Building a superpotential for the Cornell potential for bottom–charm mesons, one function at a time

In the continuum in three dimensions, H = −0.4∇² + V(r), in GeV and GeV⁻¹, for a reduced mass of 1.25, with V(r) = −0.4/r + 0.2r. Bound the lowest level E with ℓ = 2 and with ℓ = 4 by factorizing H. Errors are relative to the kinetic energy.

Bounds are rounded outwards (lower ones down, upper ones up). Errors come from the printed numbers, unless stated otherwise; those marked "under" are worst cases, rounded up.

For ℓ = 2 and any φ(r), let A = d/dr − 3/r + φ. On reduced radial functions H = 0.4A†A + L, where L = V + 0.4(φ′ + 6φ/r − φ²), so E ≥ inf L (Barta), as A†A ≥ 0. If the solution of Au = 0 has a finite norm and energy, it gives the upper bound ⟨L⟩. Maximizing inf L is a convex problem. Of 32 candidate terms, each step adds the one that does best and can be rounded and proved in interval arithmetic, with near ties going to the shorter formula. A few of the others, picked by rank, are compared with it, using unrounded and uncertified optima. The tables give each step's bounds, L at a few radii, and the time to round and prove the lower bound. Errors are measured from the middle of the node count's interval.

1. Alone, √(1 + r) leaves an error of 7.8%. Using a constant instead would make it 2.5 times as large, and using 1/(10 + r) instead would make it 3.5 times as large. With φ = 0.48√(1 + r), L = −0.4/r − 0.09216 + 0.10784r + 1.152√(1 + r)/r + 0.096/√(1 + r) ≥ 0.912, tightest at r ≈ 3.2. Here u = r³ exp(−0.32(1 + r)^(3/2)).
2. Adding r/√(100 + r²) removes 96% of the error. That gain would be 99.9% as large with e^(−0.1r), 85% with r e^(−0.5r) and under 1% with 1/r. With φ = 0.246√(1 + r) + 1.516r/√(100 + r²), L = −0.4/r − 0.0242064 + 0.1757936r + 0.5904√(1 + r)/r + 0.0492/√(1 + r) − 0.2983488r√(1 + r)/√(100 + r²) + 4.2448/√(100 + r²) − 0.9193024r²/(100 + r²) − 0.6064r²/(100 + r²)^(3/2) ≥ 0.9422, tightest at r ≈ 2.6 and 5.1. Here u = r³ exp(−0.164(1 + r)^(3/2) − 1.516√(100 + r²)).
3. Adding 1/(10 + r) removes 87% of the error. That gain would be 94% as large with √(10 + r), 70% with r/(1 + r²) and under 1% with 1/r. With φ = 0.545√(1 + r) + 0.4388r/√(100 + r²) − 3.783/(10 + r), φ′ = 0.2725/√(1 + r) + 43.88/(100 + r²)^(3/2) + 3.783/(10 + r)² and L ≥ 0.94323, tightest at r ≈ 2.4 and 4.4.
4. Adding 1/(1 + r) removes 87% of the error. That gain would be 94% as large with √r. With φ = 0.6996√(1 + r) − 0.093r/√(100 + r²) − 6.098/(10 + r) + 0.08656/(1 + r), φ′ = 0.3498/√(1 + r) − 9.3/(100 + r²)^(3/2) + 6.098/(10 + r)² − 0.08656/(1 + r)² and L ≥ 0.943367, tightest at r ≈ 2.0 and 4.0.
5. Adding 1/(5 + r) removes 98% of the error. That gain would be 99.7% as large with e^(−0.5r). With φ = 0.6947√(1 + r) − 0.06879r/√(100 + r²) − 6.4651/(10 + r) + 0.05992/(1 + r) + 0.301714/(5 + r), φ′ = 0.34735/√(1 + r) − 6.879/(100 + r²)^(3/2) + 6.4651/(10 + r)² − 0.05992/(1 + r)² − 0.301714/(5 + r)² and L ≥ 0.94338756, tightest at r ≈ 4.3.

A validated node count gives 0.943387901 < E < 0.943387902, with a kinetic energy near 0.402.
step | lower | error | upper | error | L(1) | L(2.3) | L(3.3) | L(4.4) | L(6) | time
1 | 0.912 | 7.8% | 0.9460 | 0.65% | 1.313 | 0.945 | 0.913 | 0.941 | 1.032 | 9 ms
2 | 0.9422 | 0.30% | 0.943400 | 0.0030% | 0.9920 | 0.9426 | 0.9427 | 0.9426 | 0.9436 | 30 ms
3 | 0.94323 | 0.039% | 0.94338817 | 0.000067% | 0.94752 | 0.94324 | 0.94332 | 0.94324 | 0.94461 | 60 ms
4 | 0.943367 | 0.0052% | 0.9433879065 | 1.2×10⁻⁶% | 0.94449 | 0.943373 | 0.943375 | 0.943373 | 0.943483 | 0.1 s
5 | 0.94338756 | 0.000085% | 0.9433879020 | under 3×10⁻⁷% | 0.94339307 | 0.94338776 | 0.94338781 | 0.94338757 | 0.94338865 | 0.2 s

Refitting without one term multiplies the final unrounded error by 2300 (√(1 + r)), 55 (r/√(100 + r²)), 940 (1/(10 + r)), 510 (1/(1 + r)) and 69 (1/(5 + r)). At step 5 the dual optimum (uncertified), the lowest-energy distribution that these terms can't rule out, puts probabilities 0.028, 0.485, 0.479 and 0.008 at r ≈ 1.23, 2.53, 4.26 and 7.76. Its ⟨r⟩ ≈ 3.36 and ⟨V⟩ ≈ 0.542 compare with the true 3.36 and 0.541.

For ℓ = 4, L = V + 0.4(φ′ + 10φ/r − φ²).

1. Alone, √(1 + r) leaves an error of 5.2%. Using a constant instead would make it 2.5 times as large, and using 1/(20 + r) instead would make it 3.2 times as large. With φ = 0.48√(1 + r), L = −0.4/r − 0.09216 + 0.10784r + 1.92√(1 + r)/r + 0.096/√(1 + r) ≥ 1.345, tightest at r ≈ 4.7. Here u = r⁵ exp(−0.32(1 + r)^(3/2)).
2. Adding r e^(−0.0025r²) removes 97% of the error. That gain would be 99.8% as large with r/(400 + r²). With φ = 0.206√(1 + r) + 0.1431r e^(−0.0025r²), L = −0.4/r − 0.0169744 + 0.1830256r + 0.824√(1 + r)/r − 0.02358288r√(1 + r)e^(−0.0025r²) + 0.62964e^(−0.0025r²) − 0.0002862r²e^(−0.0025r²) − 0.008191044r²e^(−0.005r²) + 0.0412/√(1 + r) ≥ 1.37099, tightest at r ≈ 3.8 and 6.2. Here u = r⁵ exp(28.62e^(−0.0025r²) − 103(1 + r)^(3/2)/750).
3. Adding 1/(20 + r) removes 77% of the error. That gain would be 96% as large with a constant. With φ = 0.54√(1 + r) + 0.0436r e^(−0.0025r²) − 8.785/(20 + r), φ′ = 0.27/√(1 + r) + 0.000218(200 − r²)e^(−0.0025r²) + 8.785/(20 + r)² and L ≥ 1.37156, tightest at r ≈ 3.8 and 6.0.

A validated node count gives 1.371727483 < E < 1.371727484, with a kinetic energy near 0.517.
step | lower | error | upper | error | L(2) | L(3.6) | L(4.7) | L(5.9) | L(8) | time
1 | 1.345 | 5.2% | 1.3743 | 0.50% | 1.642 | 1.374 | 1.345 | 1.368 | 1.473 | 9 ms
2 | 1.37099 | 0.14% | 1.3717338 | 0.0012% | 1.3957 | 1.37113 | 1.37137 | 1.37105 | 1.37793 | 40 ms
3 | 1.37156 | 0.032% | 1.37172784 | 0.000069% | 1.37626 | 1.37159 | 1.37164 | 1.37157 | 1.37387 | 60 ms

At step 2 the dual optimum (uncertified), the lowest-energy distribution that these terms can't rule out, puts probabilities 0.60 and 0.40 at r ≈ 3.8 and 6.1. Its ⟨r⟩ ≈ 4.72 and ⟨V⟩ ≈ 0.855 compare with the true 4.72 and 0.855.

These factorizations alone put the excitation energy between 0.42817 and 0.42835.